Checking a proposed bound for the transverse-field Ising model on a graph of five sites and seven bonds

Each site has a spin ½ with Pauli matrices X, Y, Z, and a string is a product of these. A bound on the lowest eigenvalue E₀ is claimed by adding the numbered lines. Is the proof sound, and is the claim true?
  (a) H = −2Z₁Z₂ − 2Z₁Z₃ − 3Z₁Z₄ − 3Z₂Z₃ − 3Z₂Z₄ − 3Z₃Z₄ − 3Z₄Z₅ − 3X₁ − 3X₂ − 3X₃ − X₄ − 3X₅
    (1) −3X₁ − 3Z₁Z₄ ≥ −3, as when one string is ±1 the rest have mean 0
    (2) −3X₂ − 3Z₂Z₃ ≥ −3, as when one string is ±1 the rest have mean 0
    (3) −2Z₁Z₂ ≥ −2
    (4) −3X₃ − 3Z₃Z₄ ≥ −3, as when one string is ±1 the rest have mean 0
    (5) −2Z₁Z₃ ≥ −2
    (6) −X₄ − 3Z₂Z₄ ≥ −√10, as these anticommute
    (7) −3X₅ − 3Z₄Z₅ ≥ −3√2, as these anticommute
    Claim: E₀ ≥ −13 − 3√2 − √10
  (b) H = −2Z₁Z₂ − 2Z₁Z₃ − Z₁Z₄ − 2Z₂Z₃ − Z₂Z₄ − Z₃Z₄ − 4Z₄Z₅ − 2X₁ − 2X₂ − 2X₃ − 2X₄ − 2X₅
    (1) −2X₁ − 2Z₁Z₂ ≥ −2√2, as these anticommute
    (2) −2X₂ − 2Z₂Z₃ ≥ −2√2, as these anticommute
    (3) −2X₃ − 2Z₁Z₃ ≥ −2√2, as these anticommute
    (4) −2X₄ − Z₁Z₄ ≥ −√5, as these anticommute
    (5) −Z₂Z₄ ≥ −1
    (6) −Z₃Z₄ ≥ −1
    (7) −X₅ − 4Z₄Z₅ ≥ −√17, as these anticommute
    Claim: E₀ ≥ −2 − 6√2 − √5 − √17

Proved bounds are rounded outwards (lower ones down, upper ones up). Percentages come from the rounded numbers as printed.

(a) Line by line:
(1) (−3X₁ − 3Z₁Z₄)² = 18, so the minimum is −3√2, not −3. It is reached where no one string is ±1.
(2) (−3X₂ − 3Z₂Z₃)² = 18, so the minimum is −3√2, not −3. It is reached where no one string is ±1.
(3) (−2Z₁Z₂)² = 4, so the minimum is −2.
(4) (−3X₃ − 3Z₃Z₄)² = 18, so the minimum is −3√2, not −3. It is reached where no one string is ±1.
(5) (−2Z₁Z₃)² = 4, so the minimum is −2.
(6) (−X₄ − 3Z₂Z₄)² = 10, so the minimum is −√10.
(7) (−3X₅ − 3Z₄Z₅)² = 18, so the minimum is −3√2.
The left sides add up to H. With lines (1), (2) and (4) corrected, the argument proves only E₀ ≥ −3√2 − 3√2 − 2 − 3√2 − 2 − √10 − 3√2 = −4 − 12√2 − √10 ≥ −24.1329, against the claimed −13 − 3√2 − √10 ≈ −20.4049.

For an upper bound, take these blocks side by side (unnormalized, with Z = 1 on ↑):
  5|↑⟩ + |↓⟩ on site 1, with ⟨X₁⟩ = 5/13, ⟨Z₁⟩ = 12/13
  5|↑⟩ + |↓⟩ on site 2, with ⟨X₂⟩ = 5/13, ⟨Z₂⟩ = 12/13
  5|↑⟩ + |↓⟩ on site 3, with ⟨X₃⟩ = 5/13, ⟨Z₃⟩ = 12/13
  |↑⟩ on site 4, with ⟨X₄⟩ = 0, ⟨Z₄⟩ = 1
  5|↑⟩ + 2|↓⟩ on site 5, with ⟨X₅⟩ = 20/29, ⟨Z₅⟩ = 21/29
A term's mean is the product of its parts' means in the blocks. This gives ⟨H⟩ = −2·(12/13)·(12/13) − 2·(12/13)·(12/13) − 3·(12/13) − 3·(12/13)·(12/13) − 3·(12/13) − 3·(12/13) − 3·(21/29) − 3·(5/13) − 3·(5/13) − 3·(5/13) − 3·(20/29) ≤ −21.9751. That is below the claimed bound, so the claim is false.

Hence −24.1329 ≤ E₀ ≤ −21.9751, a gap of 9.8% of the trial energy's depth below the spectrum's mean (at 0). Numerically (uncertified) E₀ ≈ −22.1205, so the lower bound has 93% of the slack.

(b) Line by line:
(1) (−2X₁ − 2Z₁Z₂)² = 8, so the minimum is −2√2.
(2) (−2X₂ − 2Z₂Z₃)² = 8, so the minimum is −2√2.
(3) (−2X₃ − 2Z₁Z₃)² = 8, so the minimum is −2√2.
(4) (−2X₄ − Z₁Z₄)² = 5, so the minimum is −√5.
(5) (−Z₂Z₄)² = 1, so the minimum is −1.
(6) (−Z₃Z₄)² = 1, so the minimum is −1.
(7) (−X₅ − 4Z₄Z₅)² = 17, so the minimum is −√17.
The left sides add up to H − (−X₅), not to H. With the missing term bounded by its size, the argument proves only E₀ ≥ −2√2 − 2√2 − 2√2 − √5 − 1 − 1 − √17 − 1 = −3 − 6√2 − √5 − √17 ≥ −17.8445, against the claimed −2 − 6√2 − √5 − √17 ≈ −16.8445.

For an upper bound, take these blocks side by side:
  5|↑⟩ + |↓⟩ on site 1, with ⟨X₁⟩ = 5/13, ⟨Z₁⟩ = 12/13
  5|↑↑⟩ + |↑↓⟩ + |↓↑⟩ on sites 2 and 3, with ⟨X₂⟩ = ⟨X₃⟩ = 10/27, ⟨Z₂⟩ = ⟨Z₃⟩ = 25/27, ⟨Z₂Z₃⟩ = 23/27
  7|↑↑⟩ + 2|↑↓⟩ + |↓↑⟩ + |↓↓⟩ on sites 4 and 5, with ⟨X₄⟩ = 18/55, ⟨Z₄⟩ = 51/55, ⟨X₅⟩ = 6/11, ⟨Z₄Z₅⟩ = 9/11
This gives ⟨H⟩ = −2·(12/13)·(25/27) − 2·(12/13)·(25/27) − (12/13)·(51/55) − 2·(23/27) − (25/27)·(51/55) − (25/27)·(51/55) − 4·(9/11) − 2·(5/13) − 2·(10/27) − 2·(10/27) − 2·(18/55) − 2·(6/11) ≤ −14.9645. That does not contradict the claim.

On any set of mutually anticommuting strings P, Σ⟨P⟩² ≤ 1, because the operator Σ⟨P⟩P has the mean Σ⟨P⟩² and squares to that same number. These inequalities can be added with weights. The weighted sets
  6 × {Z₁Z₂, X₁}
  2 × {Z₁Z₃, X₁}
  4 × {Z₁Z₃, X₃}
  5 × {Z₂Z₃, X₂}
  1 × {Z₂Z₃, X₃}
  3 × {Z₁Z₄, X₄}
  2 × {Z₂Z₄, X₂}
  1 × {Z₂Z₄, X₄}
  3 × {Z₃Z₄, X₃}
  4 × {Z₄Z₅, X₄}
  8 × {Z₄Z₅, X₅}
add up to 6⟨Z₁Z₂⟩² + 6⟨Z₁Z₃⟩² + 3⟨Z₁Z₄⟩² + 6⟨Z₂Z₃⟩² + 3⟨Z₂Z₄⟩² + 3⟨Z₃Z₄⟩² + 12⟨Z₄Z₅⟩² + 8⟨X₁⟩² + 7⟨X₂⟩² + 8⟨X₃⟩² + 8⟨X₄⟩² + 8⟨X₅⟩² ≤ 39. By Cauchy–Schwarz, with each squared coupling divided by its coefficient in that sum,
  ⟨H⟩² ≤ 39·(4/6 + 4/6 + 1/3 + 4/6 + 1/3 + 1/3 + 16/12 + 4/8 + 4/7 + 4/8 + 4/8 + 4/8) = 1885/7,
so E₀ ≥ −16.4100. The claim is true, though its proof was not sound.

Hence −16.4100 ≤ E₀ ≤ −14.9645, a gap of 9.7% of the trial energy's depth below the spectrum's mean (at 0). Numerically E₀ ≈ −15.2005, so the lower bound has 84% of the slack.